Bound states of a network with eleven attractive vertices and one lead

The wires are BE, DG, JK of length 1; BF, CD, GM, HI of length 2; AB, AC, EF, EH, HJ, IL, JM of length 3. A half-infinite lead starts at F. A continuous ψ has the energy ∫ψ′² + Σαψ(vertex)², with α = −1 at A, C, D, E, G, H, I, J, K, L and M; α = 0 at B and F. Count the levels λ = −κ² below the continuum, and bound them.

Bounds on λ and κ are rounded outwards (lower ones down, upper ones up), and for the supersolution κ coth κℓ is rounded down and κ/sinh κℓ up. Percentages and factors come from the printed bounds, and are rounded up.

For given vertex values, named after the vertices, the least energy is approached with ψ linear on the wires and nearly constant on the leads:

−A²/3 + 11B²/6 − C²/6 + D²/2 + 2E²/3 + 5F²/6 + G²/2 + H²/6 − I²/6 + 2J²/3 − 2L²/3 − M²/6 − 2AB/3 − 2AC/3 − 2BE − BF − CD − 2DG − 2EF/3 − 2EH/3 − GM − HI − 2HJ/3 − 2IL/3 − 2JK − 2JM/3
= −(2/3)(L + I/2)² − (1/3)(A + B + C)² + (1/6)(C + 2B − 3D)² − (D − B + G)² + (5/6)(F − 3B/5 − 2E/5)² + (11/5)(B − 6E/11 − 5G/11)² − (4/33)(E + 9G/2 + 11H/4)² + (7/2)(G + 3H/7 − M/7)² − (5/21)(M − 9H/10 + 7J/5)² + (19/30)(H − 15I/19 − J)² − (15/38)(I + 19J/15)² + (17/15)(J − 15K/17)² − (15/17)K².

With seven negative squares, there are exactly seven negative levels.

Cutting every wire at its midpoint lowers all levels, and forcing ψ = 0 at a vertex's neighbours raises the lowest. Either way, each attractive vertex is left at the centre of a star, whose κ solves one equation.

vertex | cut star | pinned star
A | κ[2 tanh(3κ/2)] = 1, κ ≤ 0.661 | κ[2 coth(3κ)] = 1, κ ≥ 0.429
C, I, M | κ[tanh(κ) + tanh(3κ/2)] = 1, κ ≤ 0.714 | κ[coth(2κ) + coth(3κ)] = 1, κ ≥ 0.323
D, G | κ[tanh(κ/2) + tanh(κ)] = 1, κ ≤ 0.888 | unbound: Σ1/ℓ = 3/2 ≥ 1
E, J | κ[tanh(κ/2) + 2 tanh(3κ/2)] = 1, κ ≤ 0.589 | unbound: Σ1/ℓ = 5/3 ≥ 1
H | κ[tanh(κ) + 2 tanh(3κ/2)] = 1, κ ≤ 0.544 | unbound: Σ1/ℓ = 7/6 ≥ 1
K | κ[tanh(κ/2)] = 1, κ ≤ 1.544 | unbound: Σ1/ℓ = 1 ≥ 1
L | κ[tanh(3κ/2)] = 1, κ ≤ 1.082 | κ[coth(3κ)] = 1, κ ≥ 0.994

So −2.39 ≤ λ₁ ≤ −0.988.

For given vertex values, the least energy plus κ²∫ψ² is a quadratic form. Its matrix Q has the diagonal α + κ×(leads) + Σκ coth κℓ and the off-diagonals −κ/sinh κℓ. At κ = 1.01, (κ coth κℓ, κ/sinh κℓ) is (1.318, 0.849) for ℓ = 1; (1.046, 0.273) for ℓ = 2; (1.014, 0.098) for ℓ = 3. Rounded down and applied to (1, 1, 1, 1, 1, 1, 1, 1, 3, 7, 19, 21, 1), Q gives

A: 1.028×1 − 0.098×(1 + 1) = 0.832
B: 3.378×1 − 0.098×1 − 0.849×1 − 0.273×1 = 2.158
C: 1.060×1 − 0.098×1 − 0.273×1 = 0.689
D: 1.364×1 − 0.273×1 − 0.849×1 = 0.242
E: 2.346×1 − 0.849×1 − 0.098×(1 + 1) = 1.301
F: 3.070×1 − 0.273×1 − 0.098×1 = 2.699
G: 1.364×1 − 0.849×1 − 0.273×1 = 0.242
H: 2.074×1 − 0.098×(1 + 7) − 0.273×3 = 0.471
I: 1.060×3 − 0.273×1 − 0.098×21 = 0.849
J: 2.346×7 − 0.098×(1 + 1) − 0.849×19 = 0.095
K: 0.318×19 − 0.849×7 = 0.099
L: 0.014×21 − 0.098×3 = 0
M: 1.060×1 − 0.273×1 − 0.098×7 = 0.101

Such a positive vector with no negative row (a supersolution) makes Q positive semidefinite, so λ₁ ≥ −1.0201. In general Q has one negative pivot for each level below −κ². Take the pivots from A to M.

At κ = 1.005 they are 1.02, 3.36, 1.04, 1.29, 2.12, 3.02, 0.796, 2.06, 1.02, 2.33, 0.0063, 0.00019, 0.708, and at 1.004 the negative one is L's −0.00085, so −1.0101 ≤ λ₁ ≤ −1.0080.
At κ = 1.001 they are 1.01, 3.35, 1.03, 1.28, 2.11, 3.01, 0.786, 2.05, 1.01, 2.32, 0.0018, −0.0040, 0.223, and at 1 the negative ones are L's −0.0053 and M's −0.96, so −1.0021 ≤ λ₂ ≤ −1.0000.
At κ = 0.8 they are 0.627, 2.85, 0.647, 0.897, 1.55, 2.40, 0.168, 1.48, 0.605, 1.82, −0.242, −0.222, 0.018, and at 0.799 the negative ones are K's −0.24, L's −0.22 and M's −0.00094, so −0.6400 ≤ λ₃ ≤ −0.6384.
At κ = 0.55 they are 0.184, 2.12, −0.014, 12.8, 0.916, 1.60, 0.616, 0.805, 0.069, 1.04, −0.772, −1.09, 0.0019, and at 0.549 the negative ones are C's −0.019, K's −0.78, L's −1.1 and M's −0.012, so −0.3025 ≤ λ₄ ≤ −0.3014.
At κ = 0.475 they are 0.067, 1.37, −1.28, 0.862, 0.713, 1.30, −0.485, 0.634, −0.119, 1.28, −0.652, 0.037, 0.142, and at 0.474 the negative ones are C's −1.3, G's −0.50, I's −0.12, K's −0.66 and M's −0.045, so −0.22563 ≤ λ₅ ≤ −0.22467.
At κ = 0.333 they are −0.125, 2.69, 0.499, 0.175, 0.170, −1.20, 8.47, 0.163, −1.31, 0.915, −1.02, −0.500, 0.0015, and at 0.332 the negative ones are A's −0.13, F's −1.4, I's −1.4, K's −1.0, L's −0.50 and M's −0.0013, so −0.11089 ≤ λ₆ ≤ −0.11022.
At κ = 0.155 they are −0.286, 2.24, 0.176, −0.849, 0.370, 0.278, −2.39, 0.870, −0.405, 0.685, −1.44, −0.388, 0.00049, and at 0.154 the negative ones are A's −0.29, D's −0.86, G's −2.5, I's −0.41, K's −1.4, L's −0.39 and M's −0.0040, so −0.02403 ≤ λ₇ ≤ −0.02371.

Against those upper bounds, κ² of the deepest cut stars overstates the binding energies by at most a factor of 2.4, 18%, 24%, a factor of 2.7, a factor of 2.3, a factor of 4.7 and a factor of 22, and the supersolution, with κ set just above the numerical ground state's, overstates the first by at most 1.3%.

With R the inverse of the zero-energy form's matrix, changing one α by −1/Rᵥᵥ makes that form singular, and a level passes through zero.

vertex | α | Rᵥᵥ | the count becomes
A | −1 | −21/5 | 6 for α ≥ −16/21 ≈ −0.762
B | 0 | −6/5 | 6 for α ≥ 5/6 ≈ 0.833
C | −1 | 0 | 7 for every α
D | −1 | −6/5 | 6 for α ≥ −1/6 ≈ −0.167
E | −1 | −21/5 | 6 for α ≥ −16/21 ≈ −0.762
F | 0 | −6/5 | 6 for α ≥ 5/6 ≈ 0.833
G | −1 | 1/5 | 8 for α < −6
H | −1 | 0 | 7 for every α
I | −1 | −38/15 | 6 for α ≥ −23/38 ≈ −0.605
J | −1 | 0 | 7 for every α
K | −1 | −17/15 | 6 for α ≥ −2/17 ≈ −0.118
L | −1 | −32/15 | 6 for α ≥ −17/32 ≈ −0.531
M | −1 | −21/5 | 6 for α ≥ −16/21 ≈ −0.762